Bosons with density-assisted hopping on the zigzag chain at filling 1/2

Each site of the infinite zigzag chain (short bonds join i to i + 1, and long bonds i to i + 2) holds any number of bosons, n = b†b. A site has 2 short bonds and 2 long bonds.
H = −Σ_short K_ij − ½ Σ_long K_ij + Σ u_i, with K_ij = b_i†b_j + ¼b_i†(n_i + n_j)b_j + h.c. and u = 4n(n − 1).
Bound e, the lowest energy per site at mean density ⟨n⟩ = 1/2.

Bounds and percentage ranges are rounded outwards (lower ends down, upper ends up). Gaps and other percentages come from the printed numbers.

Anderson's bound writes H as a sum of overlapping cluster Hamiltonians h, each at least its lowest level. A chemical potential handles the density: replacing u by v = u + 2n shifts e by 1. Each h conserves N = Σ n, so small N can be diagonalized (levels at or near the minimum are rounded down, to certified floors). For the tail of large N, h is bounded by a sum of one-site floors, since K_ij ≤ κ_i + κ_j with κ = ¾n + ½n².
A short bond has h = −K₁₂ + (1/3)(v₁ + v₂). On |1, 1⟩, |2, 0⟩ (symmetrized) it is [4/3, −5/2; −5/2, 4]. For N = 0…2 the lowest levels are 0, −0.3334, −0.167. For whole n the floor is (5/6)n² − (17/12)n ≥ n − 19/12 on each end, so h ≥ N − 19/6, which is at least −0.1667 from N = 3 on.
A long bond has 1/2 times the h of a short bond.
So e ≥ −1 − 0.3334 − 0.1667 ≥ −1.501.

For the star of bonds around a site, let h be 0.52u + n at the centre, plus the mean of 0.31u + 0.68n − K over its 2 short neighbours, plus the mean of 0.17u + 0.3n − 0.5K over its 2 long neighbours. For N = 0…5 the lowest levels are 0, −0.223, −0.3205, −0.3204, −0.216, 0.029, and none is below 0.446 from there to N = 9. For whole n the floor is 1.33n² − 2.205n ≥ 0.7n − 1.575 on the centre, 0.37n² − 0.655n ≥ 0.7n − 1.23 on each of 2 tips and 0.215n² − 0.3775n ≥ 0.7n − 1.2975 on each of 2 tips, so h ≥ 0.7N − 6.63, which is at least 0.37 from N = 10 on. The stars add up to H with u replaced by u + 1.98n, so e ≥ −0.99 − 0.3205 ≥ −1.311.

Trial states bound e from above. The best Gutzwiller product of one-site states that was found has probabilities P(0), P(1), … ≈ 0.542, 0.418, 0.039, 0.001, <0.001, … with |⟨b⟩| = 0.67. From its unrounded amplitudes, on-site energy 0.3444 and hopping −1.5502 give e ≤ −1.205. Products of clusters of 2 sites, holding 1/2 of the short bonds, give −1.214. Matrix-product states of bond dimension 2, 4, 8 and 12 give −1.253, −1.260, −1.261 and −1.261.

In the table, a cluster's bonds first have equal weights within a class, each with its share of its ends. Then each u, n and bond gets its own weight. The chemical potential is optimized for every entry. Sectors up to the listed N (lower for a row's smaller clusters) are certified one by one, on symmetric states, which hold the lowest level by Perron–Frobenius. A double star is a bond and every bond that touches it. A star's rim is the bonds among its tips. 'With all neighbours' adds every adjacent site, and all bonds among them. An asterisk means that the tail's floor is reached, so a higher N could do better. Gaps from the reweighted bounds to −1.261 are relative to T = 1.53, the size of the hopping energy in the matrix-product state.
clusters | sites | N ≤ | states in the largest sector | e ≥ (equal) | e ≥ (reweighted) | gap | seconds
bonds | 2, 2 | 24 | 13 | −1.501 | −1.501 | 16% | 0.1
triangles | 3 | 5 | 12 | −1.357 | −1.357 | 6.3% | 0.04
two triangles on one bond | 4 | 6 | 44 | −1.351 | −1.350 | 5.8% | 0.06
stars | 5 | 8 | 175 | −1.312 | −1.311* | 3.3% | 0.2
stars with their rims | 5 | 8 | 255 | −1.310 | −1.309 | 3.1% | 0.2
6 consecutive sites | 6 | 11 | 2184 | −1.310 | −1.306 | 2.9% | 0.7
double stars | 6, 7 | 15 | 27192 | −1.300 | −1.290 | 1.9% | 10
triangles with all neighbours | 7 | 12 | 9324 | −1.293 | −1.289 | 1.8% | 2
bonds with all neighbours | 6, 7 | 12 | 9324 | −1.301 | −1.289 | 1.8% | 4
8 consecutive sites | 8 | 17 | 173052 | −1.294 | −1.287 | 1.7% | 130
9 consecutive sites | 9 | 13 | 101850 | −1.285 | −1.283* | 1.4% | 31

For the 9 consecutive sites, leaving the weights of n, of u or of the bonds unoptimized gives −1.284, −1.285 or −1.285. With all weights free, also making equivalent sites agree on every P(n) up to n = 4 gives −1.282. Thus −1.282 ≤ e ≤ −1.261, and the Gutzwiller bound is too high by 3.6% to 5.1% of T.

With the hopping scaled by s, using reweighted triangles with all neighbours:
s | e ≥ | Gutzwiller e ≤ | its largest |⟨b⟩|
1/4 | −0.257 | −0.217 | 0.56
1/2 | −0.567 | −0.497 | 0.61
3/4 | −0.915 | −0.832 | 0.65
5/4 | −1.681 | −1.604 | 0.68
As e is concave in s, the true hopping energy at s = 1 is at least (−1.681 + 1.261)/0.25 = −1.68 and at most (−1.261 + 0.567)/0.5 = −1.388.